A sum of squares for three coupled anharmonic coordinates

(a) A particle in three dimensions has H = −∇² + V with V = 4x⁴ − x²z²/4 + 9y⁴ + 4y²z² + 2z⁴ + 4x² + y²/2 (ħ²/2m = 1). E₀ is its lowest energy. Enclose E₀ between a sum of squares and a Gaussian.
(b) As in (a), with V = 4x⁴ − x²z²/2 + 9y⁴ + 4y²z² + 2z⁴ + 4x² + y²/2.
(c) As in (a), with V = 4x⁴ − 2x²z² + 9y⁴ + 4y²z² + 2z⁴ + 4x² + y²/2.

Bounds are rounded outwards (lower ones down, upper ones up). Gaps and percentages come from the rounded numbers as printed.

(a) For any real vector field W, H = ΣAᵢ†Aᵢ + U with Aᵢ = ∂ᵢ + Wᵢ and U = V + div W − |W|². So E₀ ≥ min U.

W = (2x, 2y, 2z) has div W = 6 and |W|² = 4x² + 4y² + 4z², so
  U = 4x⁴ − x²z²/4 + 9y⁴ + 4y²z² + 2z⁴ − 7y²/2 − 4z² + 6
    = 4(x² − y²/16 − z²/32)² + (575/64)(y² + 51z²/230 − 128/575)² + (143/92)(z² − 716/715)² + x²y²/2 + y²/2 + 14286/3575
and E₀ ≥ 14286/3575 > 3.99.

W = (7x/3, 7y/3, 4z/3) has div W = 6 and |W|² = 49x²/9 + 49y²/9 + 16z²/9, so
  U = 4x⁴ − x²z²/4 + 9y⁴ + 4y²z² + 2z⁴ − 13x²/9 − 89y²/18 − 16z²/9 + 6
    = 4(x² − y²/16 − z²/32 − 13/72)² + (575/64)(y² + 51z²/230 − 58/207)² + (143/92)(z² − 5/22)² + x²y²/2 + 8053/1584
and E₀ ≥ 8053/1584 > 5.08.

Upper bound. Let ψ² be Gaussian with variances (α, β, δ) and mean 0, so that its kinetic energy is 1/(4α) + 1/(4β) + 1/(4δ). Here ⟨V⟩ = 12α² − αδ/4 + 27β² + 4βδ + 6δ² + 4α + β/2. With α = 1/6, β = 1/6 and δ = 1/4, E₀ ≤ (3/2 + 3/2 + 1) + (1/3 − 1/96 + 3/4 + 1/6 + 3/8 + 2/3 + 1/12) = 611/96 < 6.37.

So 5.08 ≤ E₀ ≤ 6.37, a gap of 21% of the zero-point energy. Numerically (uncertified) E₀ ≈ 6.280. On the same scale the lower bounds 3.99 and 5.08 miss it by 36% and 19%, and the upper by 1.4%.

(b) W = (2x, 2y, 2z) has div W = 6 and |W|² = 4x² + 4y² + 4z², so
  U = 4x⁴ − x²z²/2 + 9y⁴ + 4y²z² + 2z⁴ − 7y²/2 − 4z² + 6
    = 4(x² − y²/16 − z²/16)² + (575/64)(y² + 127z²/575 − 128/575)² + (889/575)(z² − 128/127)² + x²y²/2 + y²/2 + 506/127
and E₀ ≥ 506/127 > 3.98.

W = (9x/4, 9y/4, 3z/2) has div W = 6 and |W|² = 81x²/16 + 81y²/16 + 9z²/4, so
  U = 4x⁴ − x²z²/2 + 9y⁴ + 4y²z² + 2z⁴ − 17x²/16 − 73y²/16 − 9z²/4 + 6
    = 4(x² − y²/16 − z²/16 − 17/128)² + (575/64)(y² + 111z²/575 − 237/920)² + (1897/1150)(z² − 935/2168)² + x²y²/2 + y²z²/2 + 43589/8672
and E₀ ≥ 43589/8672 > 5.02.

Upper bound. Here ⟨V⟩ = 12α² − αδ/2 + 27β² + 4βδ + 6δ² + 4α + β/2. With α = 1/6, β = 1/6 and δ = 1/4, E₀ ≤ (3/2 + 3/2 + 1) + (1/3 − 1/48 + 3/4 + 1/6 + 3/8 + 2/3 + 1/12) = 305/48 < 6.36.

So 5.02 ≤ E₀ ≤ 6.36, a gap of 21% of the zero-point energy. Numerically (uncertified) E₀ ≈ 6.268. On the same scale the lower bounds 3.98 and 5.02 miss it by 37% and 20%, and the upper by 1.5%.

(c) W = (5x/3, 5y/3, 5z/3) has div W = 5 and |W|² = 25x²/9 + 25y²/9 + 25z²/9, so
  U = 4x⁴ − 2x²z² + 9y⁴ + 4y²z² + 2z⁴ + 11x²/9 − 41y²/18 − 25z²/9 + 5
    = 4(x² − z²/4 + 11/72)² + 9(y² + z²/6 − 41/324)² + (3/2)(z² − 113/162)² + y²z² + 17639/4374
and E₀ ≥ 17639/4374 > 4.03.

W = (7x/3, 7y/3, 4z/3) has div W = 6 and |W|² = 49x²/9 + 49y²/9 + 16z²/9, so
  U = 4x⁴ − 2x²z² + 9y⁴ + 4y²z² + 2z⁴ − 13x²/9 − 89y²/18 − 16z²/9 + 6
    = 4(x² − y²/16 − 5z²/16 − 13/72)² + (575/64)(y² + 123z²/575 − 58/207)² + (689/575)(z² − 25/52)² + x²y²/2 + x²z²/2 + 9149/1872
and E₀ ≥ 9149/1872 > 4.88.

Upper bound. Here ⟨V⟩ = 12α² − 2αδ + 27β² + 4βδ + 6δ² + 4α + β/2. With α = 1/6, β = 1/6 and δ = 1/4, E₀ ≤ (3/2 + 3/2 + 1) + (1/3 − 1/12 + 3/4 + 1/6 + 3/8 + 2/3 + 1/12) = 151/24 < 6.30.

So 4.88 ≤ E₀ ≤ 6.30, a gap of 23% of the zero-point energy. Numerically (uncertified) E₀ ≈ 6.192. On the same scale the lower bounds 4.03 and 4.88 miss it by 35% and 21%, and the upper by 1.7%.